Ground-state bootstrap of a soft mode with two components

On the whole of ℝ², with ħ = 1, H = ½(p_x² + p_y²) + V and
  V = 0.5(x² + y²) − (x² + y²)² + 0.5(x² + y²)³ − 0.5(x³ − 3xy²) + 0.5xy.
Bound the ground energy E₀ on both sides.

Bounds, including derived ones, are rounded outwards (lower ones down, upper ones up). Widths and growth factors come from the printed numbers.

Expanded, V = 0.5x⁶ + 1.5x⁴y² + 1.5x²y⁴ + 0.5y⁶ − x⁴ − 2x²y² − y⁴ − 0.5x³ + 1.5xy² + 0.5x² + 0.5xy + 0.5y². The partial derivatives of V are
  V_x = 3x⁵ + 6x³y² + 3xy⁴ − 4x³ − 4xy² − 1.5x² + 1.5y² + x + 0.5y
  V_y = 3x⁴y + 6x²y³ + 3y⁵ − 4x²y − 4y³ + 3xy + 0.5x + y
Stationarity, ⟨[H, O]⟩ = 0, gives
  O = xp_x: ⟨p_x²⟩ = 3⟨x⁶⟩ + 6⟨x⁴y²⟩ + 3⟨x²y⁴⟩ − 4⟨x⁴⟩ − 4⟨x²y²⟩ − 1.5⟨x³⟩ + 1.5⟨xy²⟩ + ⟨x²⟩ + 0.5⟨xy⟩
  O = yp_y: ⟨p_y²⟩ = 3⟨x⁴y²⟩ + 6⟨x²y⁴⟩ + 3⟨y⁶⟩ − 4⟨x²y²⟩ − 4⟨y⁴⟩ + 3⟨xy²⟩ + 0.5⟨xy⟩ + ⟨y²⟩
  O = p_x: 3⟨x⁵⟩ + 6⟨x³y²⟩ + 3⟨xy⁴⟩ − 4⟨x³⟩ − 4⟨xy²⟩ − 1.5⟨x²⟩ + 1.5⟨y²⟩ + ⟨x⟩ + 0.5⟨y⟩ = 0
  O = p_y: 3⟨x⁴y⟩ + 6⟨x²y³⟩ + 3⟨y⁵⟩ − 4⟨x²y⟩ − 4⟨y³⟩ + 3⟨xy⟩ + 0.5⟨x⟩ + ⟨y⟩ = 0
So E₀ = ⟨ε⟩, with ε = 2x⁶ + 6x⁴y² + 6x²y⁴ + 2y⁶ − 3x⁴ − 6x²y² − 3y⁴ − 1.25x³ + 3.75xy² + x² + xy + y².

Every state has ⟨O†O⟩ ≥ 0, and the ground state also has ⟨O†[H, O]⟩ ≥ 0, as O cannot lower its energy. For O = ∂_x + W, with a polynomial W, these are ⟨P⟩ ≥ 0 and ⟨N⟩ ≥ 0, where
  P = xV_x + W² − W_x, N = ½V_xx − 2WV_x + 0.5|∇W|², and likewise in the other variables.

From below:
  O = ∂_x + 0.01 + 0.65x + 0.31y − 0.36x² + 0.05xy + 0.35y² + 0.44x³ − 0.07x²y + 0.44xy² − 0.14y³: P₁ = 3.1936x⁶ − 0.0616x⁵y + 6.3921x⁴y² − 0.1848x³y³ + 3.2132x²y⁴ − 0.1232xy⁵ + 0.0196y⁶ − 0.3168x⁵ + 0.0944x⁴y − 0.0158x³y² + 0.0958x²y³ + 0.294xy⁴ − 0.098y⁵ − 3.2984x⁴ + 0.1458x³y − 3.7209x²y² + 0.1258xy³ + 0.0357y⁴ − 1.9592x³ − 0.1596x²y + 1.9948xy² + 0.2142y³ + 0.0953x² + 1.044xy − 0.3369y² + 0.733x − 0.0438y − 0.6499
  O = ∂_y − 0.03 + 0.31x + 0.65y − 0.03x² + 0.71xy + 0.03y² − 0.13x³ + 0.44x²y − 0.1xy² + 0.45y³: P₂ = 0.0169x⁶ − 0.1144x⁵y + 3.2196x⁴y² − 0.205x³y³ + 6.406x²y⁴ − 0.09xy⁵ + 3.2025y⁶ + 0.0078x⁵ − 0.211x⁴y + 0.623x³y² − 0.1426x²y³ + 0.633xy⁴ + 0.027y⁵ − 0.0797x⁴ + 0.0612x³y − 2.9877x²y² + 0.1916xy³ − 3.4141y⁴ − 0.0108x³ + 0.3748x²y + 3.9476xy² + 0.012y³ − 0.3421x² + 1.0604xy + 0.0707y² − 0.7286x − 0.099y − 0.6491
  ε − 0.5P₁ − 0.5P₂ = 0.39475x⁶ + 0.088x⁵y + 1.19415x⁴y² + 0.1949x³y³ + 1.1904x²y⁴ + 0.1066xy⁵ + 0.38895y⁶ + 0.1545x⁵ + 0.0583x⁴y − 0.3036x³y² + 0.0234x²y³ − 0.4635xy⁴ + 0.0355y⁵ − 1.31095x⁴ − 0.1035x³y − 2.6457x²y² − 0.1587xy³ − 1.3108y⁴ − 0.265x³ − 0.1076x²y + 0.7788xy² − 0.1131y³ + 1.1234x² − 0.0522xy + 1.1331y² − 0.0022x + 0.0714y + 0.6495
This is 0.62 plus a sum of squares, whose exact Gram matrix has size 10.
Hence E₀ ≥ 0.62.

From above:
  O = ∂_x + 3.2x + 0.2y − 0.1y²: N₃ = 0.6x⁵y² + 1.2x³y⁴ + 0.6xy⁶ − 19.2x⁶ − 1.2x⁵y − 38.4x⁴y² − 2.4x³y³ − 19.2x²y⁴ − 1.2xy⁵ − 0.8x³y² − 0.8xy⁴ + 33.1x⁴ + 1.6x³y + 34.3x²y² + 1.6xy³ + 1.8y⁴ + 9.6x³ + 0.6x²y − 9.4xy² − 0.5y³ − 12.4x² − 3.6xy − 2.18y² − 1.5x − 0.04y + 5.64
  O = ∂_y + 0.2x + 3.3y + 0.1xy: N₄ = −0.6x⁵y² − 1.2x³y⁴ − 0.6xy⁶ − 1.2x⁵y − 19.8x⁴y² − 2.4x³y³ − 39.6x²y⁴ − 1.2xy⁵ − 19.8y⁶ + 0.8x³y² + 0.8xy⁴ + 1.5x⁴ + 1.6x³y + 34.8x²y² + 1.6xy³ + 33.9y⁴ − 1.3x²y − 20xy² − 2.195x² − 3.7xy − 12.595y² + 1.83x + 0.02y + 5.965
  −ε − 0.13N₃ − 0.13N₄ − 0.04V_y = 0.496x⁶ + 0.312x⁵y + 1.566x⁴y² + 0.624x³y³ + 1.644x²y⁴ + 0.312xy⁵ + 0.574y⁶ − 0.12x⁴y − 0.24x²y³ − 0.12y⁵ − 1.498x⁴ − 0.416x³y − 2.983x²y² − 0.416xy³ − 1.641y⁴ + 0.002x³ + 0.251x²y + 0.072xy² + 0.225y³ + 0.89735x² − 0.171xy + 0.92075y² − 0.0629x − 0.0374y − 1.50865
This is −2 plus a sum of squares, whose exact Gram matrix has size 9.
Hence E₀ ≤ 2.

Give weight 1 to x and y and weight 3 to each momentum. Both conditions, for all O up to a total weight, and stationarity, for products of two such O, form a semidefinite program in the moments. Its least and greatest ⟨H⟩ bound E₀, and its duals are checked exactly. The width between the bounds is relative to the zero-point energy, E₀ − min V ≈ 1.99.

constraints | free moments | lower | upper | width | seconds
⟨V⟩ with position moments only | 27 | −1.0782 | none | — | 0.02
weight 3, without ⟨O†[H, O]⟩ ≥ 0 | 24 | 0.65 | none | — | 0.03
weight 3 (12 operators) | 33 | 0.65 | 1.67 | 0.51 | 0.07
weight 4 (21 operators) | 60 | 0.79 | 1.10 | 0.16 | 0.3
weight 5 (33 operators) | 94 | 0.9003 | 0.965 | 0.033 | 1
weight 6 (51 operators) | 126 | 0.90718 | 0.9111 | 0.0020 | 5
weight 7 (75 operators) | 177 | 0.9076964 | 0.9077082 | 5.9×10⁻⁶ | 16
weight 8 (105 operators) | 240 | 0.90769897 | 0.90769904 | 3.5×10⁻⁸ | 49

Trial states give E₀ ≤ 0.973 (Hartree product) and E₀ ≤ 0.90769904 (44 oscillator states a variable). The bootstrap's upper bound passes the first at weight 5.

With constraints left out at weight 5, each bound's distance from the opposite end of the best interval, [0.90769897, 0.90769904], grows by the factor in brackets:

restriction | lower | upper
momenta appear in no product | 0.874 (×4.6) | 1.66 (×13)
no O above weight 3 mixes variables | 0.830 (×11) | 1.30 (×6.8)
⟨O†[H, O]⟩ ≥ 0 only to weight 4, stationarity kept | 0.8995 (×1.1) | 1.04 (×2.3)
no O of weight 5 acts on x | 0.851 (×7.7) | 1.08 (×3.0)
no O of weight 5 acts on y | 0.839 (×9.3) | 1.08 (×3.0)

The same constraints bound other means. The further columns are uncertified.

mean of | certified at weight 5 | a loose optimum at weight 3, without ⟨O†[H, O]⟩ ≥ 0 | Hartree product state
x | [−0.046, 0.030] | −0.00018 | −0.054
y | [0.005, 0.080] | 0.032 | 0.014
x² | [0.367, 0.401] | 0.42 | 0.34
y² | [0.367, 0.407] | 0.42 | 0.35
xy | [−0.062, −0.030] | −0.035 | −0.00074
x⁴ | [0.349, 0.400] | 0.51 | 0.30
p_x² | [0.766, 0.845] | 0.70 | 0.79

The covariance of x and y is in [−0.065, −0.026], so they are anticorrelated. The variance of y is at least 0.36, so the dipole sum rule makes its polarizability at least 4 × 0.36² ≥ 0.518. The harmonic approximation min V + ½Σω, with min V ≈ −1.078 and ω ≈ 2.56, 4.05, gives 2.227, which is provably too high.